Three charges, L = 1 with even parity: a moment bootstrap for the energy, and which identities to add

Particles 1, 2 and 3 move with masses 1, 4 and 2 and charges −1, −1 and 2, and their centre of mass is at rest. The distances of 1 and 2 from 3 are a and b, and from each other u. Throughout, ∇² stands for Σ∇ᵢ²/mᵢ and ∇f·∇g for Σ∇ᵢf·∇ᵢg/mᵢ, summed over the moving particles. E is the lowest level with orbital angular momentum 1 and even parity. In units with ħ = 1, in which the Coulomb energy of unit charges at unit distance is 1,
  H = −∇²/2 + V, with V = −2/a − 2/b + 1/u.
A large variational calculation gives E ≈ −0.774516 (computed), and the continuum for this symmetry starts at −2/3 (the symmetry rules out s orbitals). The task is to prove a lower bound without a basis set.

The configurations are |a − b| ≤ u ≤ a + b. The cosines of the triangle's angles at 1, 2 and 3 are c₁ = (a² + u² − b²)/(2au), c₂ = (b² + u² − a²)/(2bu) and c = (a² + b² − u²)/(2ab). The Cartesian coordinates x₁, y₁, x₂, y₂ are measured from 3. The lowest state with angular momentum 0 about the z axis is unique and has no nodes beyond those that its symmetry forces, so it is χ times a function of a, b and u, where χ = x₁y₂ − y₁x₂. As ∇²χ = 0, ∇²(χf) = χΔf, where Δf = ∇²f + 2∇χ·∇f/χ. Then
  |∇a|² = 3/2, |∇b|² = 3/4, |∇u|² = 5/4, ∇a·∇b = c/2, ∇a·∇u = c₁, ∇b·∇u = c₂/4, Δa = 6/a, Δb = 3/b, Δu = 5/u.

Let ψ be the lowest state, ⟨X⟩ the mean of X with weight |ψ|², and g = ∇ ln(ψ/χ). For any function f, ⟨f(H − E)⟩ = 0, which after integrating by parts reads
  ⟨f|g|²/2 + f(V − E) − Δf/4⟩ = 0.
For any vector field Y, integrating by parts gives
  ⟨Y·g + div Y/2⟩ = 0,
where div includes the weight |χ|², so that div(h∇v) = ∇h·∇v + hΔv. Here Y and ∇f must stay bounded near the charges, have no jumps, and grow at most like a power, so that no boundary term is left. The bootstrap keeps a few of these identities, forgets that they come from a wave function, and allows any probability distribution of the configuration and of g that satisfies them. The bound is the lowest energy of any allowed distribution. An identity that this distribution already satisfies can't improve it alone. One that it violates may not either, if other distributions tie with it. To prove a bound, add the identities with multipliers, so that f and Y become sums, and κ multiplies the virial theorem, ⟨|g|²/2 − V′/2⟩ = 0, where V′ is the derivative of V with respect to a dilation, which multiplies each term by its degree in length. Completing the square in g gives
  ⟨f(V − E) − κV′/2 − Δf/4 + div Y/2 − |Y|²/(2(f + κ))⟩ ≤ 0, provided that f ≥ 0 and f + κ ≥ 0.
So if the function in these brackets is nowhere negative with E₀ in place of E, then (E − E₀)⟨f⟩ ≥ 0, and E ≥ E₀. “Proved” means that this was verified rigorously for all configurations by Bernstein subdivision. Proved bounds are rounded down, and the gaps and their percentages come from the bounds and E as printed. Limits are for ε → 0⁺, and a vanishing probability can still add to a mean that is large there. The distributions are rounded, so they meet even the kept identities only to within about 3% of their terms.

Each round scans a list of 28 simple identities for single additions, taking each f with its matching Y. It also looks for groups, by adding all the identities up to some degree and, if they gain, dropping the least useful in turn. It sets aside additions that gain too little, are numerically doubtful, or would bring more than 8 new identities or 20 in all. Of the rest it keeps the one with the largest estimate of ln(old gap/new gap)/(n + 1), even if another has a better bound. Here n is the number of identities added, and the gap is to the computed E. Any other additions shown are picked afterwards, and only if their bounds are worse and don't nearly tie. The tests on the distributions also come afterwards, and play no part in the choice.

Start with (1), (2) and (3):
  (1) f = 1: ⟨|g|²⟩/2 − 2⟨1/a⟩ − 2⟨1/b⟩ + ⟨1/u⟩ − E = 0.
  (2) Y = ∇a: ⟨∇a·g⟩ + 3⟨1/a⟩ = 0.
  (3) Y = ∇b: ⟨∇b·g⟩ + 3⟨1/b⟩/2 = 0.
With f = 1 and Y = 0.67∇a + 1.34∇b, E ≥ −1.46 is proved, which leaves a gap of 0.69 to the computed E.
The allowed distribution with the lowest energy is about this one (computed), which no wave function has:
  probability 1 at a = 1/ε + 5, b = 5, u = 1/ε (particle 1 far away, in line on the same side of 3), with g = −0.67∇a − 1.34∇b
  probability 0.69ε at a = 5 + ε, b = ε, u = 5 (particle 2 at 3, in line on the same side of 3), with g = −0.67∇a − 1.34∇b
  probability 0.56ε at a = ε, b = 5 + ε, u = 5 (particle 1 at 3, in line on the same side of 3), with g = −0.67∇a − 1.34∇b

Round 1. Some of the candidate identities, tested on this distribution with E = −1.46:
  (4) f = b: ⟨b|g|²⟩/2 − 3⟨1/b⟩/4 − 2 − 2⟨b/a⟩ + ⟨b/u⟩ − E⟨b⟩ = 0.
    Here the left side is 7.29 − 0.67 − 2.00 − 5.60 + 0 + 7.30 ≈ 6.32.
  (5) Y = b∇a: ⟨b∇a·g⟩ + 3⟨b/a⟩ + ⟨c⟩/4 = 0.
    Here the left side is −8.38 + 8.40 + 0.25 ≈ 0.27.
  (6) f = a: ⟨a|g|²⟩/2 − 3⟨1/a⟩/2 − 2 − 2⟨a/b⟩ + ⟨a/u⟩ − E⟨a⟩ = 0.
    Here the left side tends to +∞.
  (7) Y = a∇b: ⟨a∇b·g⟩ + 3⟨a/b⟩/2 + ⟨c⟩/4 = 0.
    Here the left side tends to −∞.
  (8) Y = ∇u: ⟨∇u·g⟩ + 5⟨1/u⟩/2 = 0.
    Here the left side is −0.335 + 0 ≈ −0.335.
  (9) Y = b∇b: ⟨b∇b·g⟩ + 15/8 = 0.
    Here the left side is −6.70 + 1.88 ≈ −4.82.
  (10) Y = a∇u: ⟨a∇u·g⟩ + 5⟨a/u⟩/2 + ⟨c₁⟩/2 = 0.
    Here the left side tends to −∞.
  (11) The virial theorem, from ⟨[H, G]⟩ = 0 for the generator G of dilations: ⟨|g|²⟩/2 − ⟨1/a⟩ − ⟨1/b⟩ + ⟨1/u⟩/2 = 0.
    Here the left side is 1.46 − 0.56 − 0.89 + 0 ≈ 0.01.
Adding identities to those kept so far would give (computed):
  (8): no gain (meaning under about 1% of what is left to gain)
  (4), (5) and (9): no gain
  (4), (5), (6), (7) and (10): E ≥ −0.83
  (11): no gain
Keep (4), (5), (6), (7) and (10). Leaving one of them out would give, for example (computed):
  (4), (5), (6) and (7) alone: E ≥ −0.90
With f = 1 + 0.672a + 0.23b and Y = (1.24 + 0.24b)∇a + (1.66 + 0.9a)∇b + 0.2a∇u, E ≥ −0.829 is proved, which leaves a gap of 0.054.
The allowed distribution with the lowest energy is about this one (computed), which no wave function has:
  probability 0.87 at a = 3.95, b = 1.31, u = 3.96 (81° apart as seen from 3), with g = −0.39∇a − 1.32∇b − 0.2∇u
  probability 0.13 at a = 1.27, b = 4.47, u = 3.2 (in line on the same side of 3), with g = −0.803∇a − 0.973∇b − 0.088∇u
  probability 0.34ε² at a = 1/ε², b = 1/ε, u = 1/ε² + 1/ε (both far away, in line on opposite sides of 3), with g = −1.34∇b − 0.3∇u
  probability 0.24ε² at a = 1/ε, b = 1/ε² + 1/ε, u = 1/ε² (both far away, in line on the same side of 3), with g = −1.04∇a
  probability 0.21ε at a = 1/ε, b = 1.3, u = 1/ε + 1.3 (particle 1 far away, in line on opposite sides of 3), with g = −1.34∇b − 0.3∇u

Round 2. Some of the candidate identities, tested on this distribution with E = −0.829:
  (12) Y = u∇b: ⟨u∇b·g⟩ + 3⟨u/b⟩/2 + ⟨c₂⟩/8 = 0.
    Here the left side is −4.75 + 4.33 + 0.04 ≈ −0.38.
  (13) Y = u∇a: ⟨u∇a·g⟩ + 3⟨u/a⟩ + ⟨c₁⟩/2 = 0.
    Here the left side is −3.86 + 3.60 + 0.35 ≈ 0.09.
  (11) as above.
    Here the left side is 0.953 − 0.323 − 0.693 + 0.130 ≈ 0.067.
  (14) f = u: ⟨u|g|²⟩/2 − 5⟨1/u⟩/4 + 1 − 2⟨u/a⟩ − 2⟨u/b⟩ − E⟨u⟩ = 0.
    Here the left side is 4.31 − 0.33 + 1.00 − 2.40 − 5.77 + 3.86 ≈ 0.67.
  (9) as above.
    Here the left side is −1.97 + 1.88 ≈ −0.09.
Adding identities to those kept so far would give (computed):
  (12): E ≥ −0.826
  (11): E ≥ −0.824
  (13) and (14): E ≥ −0.815
  (9): no gain
Keep (13) and (14). Leaving one of them out would give, for example (computed):
  (13) alone: no gain
  (14) alone: E ≥ −0.818
With f = 1 + 0.576a + 0.18b + 0.09u and Y = (1 + 0.22b + 0.06u)∇a + (1.5 + 0.9a)∇b + 0.2a∇u, E ≥ −0.816 is proved, which leaves a gap of 0.041.
One more round was tried, but did not end in a better proved bound.

With 10 identities, the gap is 6.1% of the first one, and 38% of the binding energy.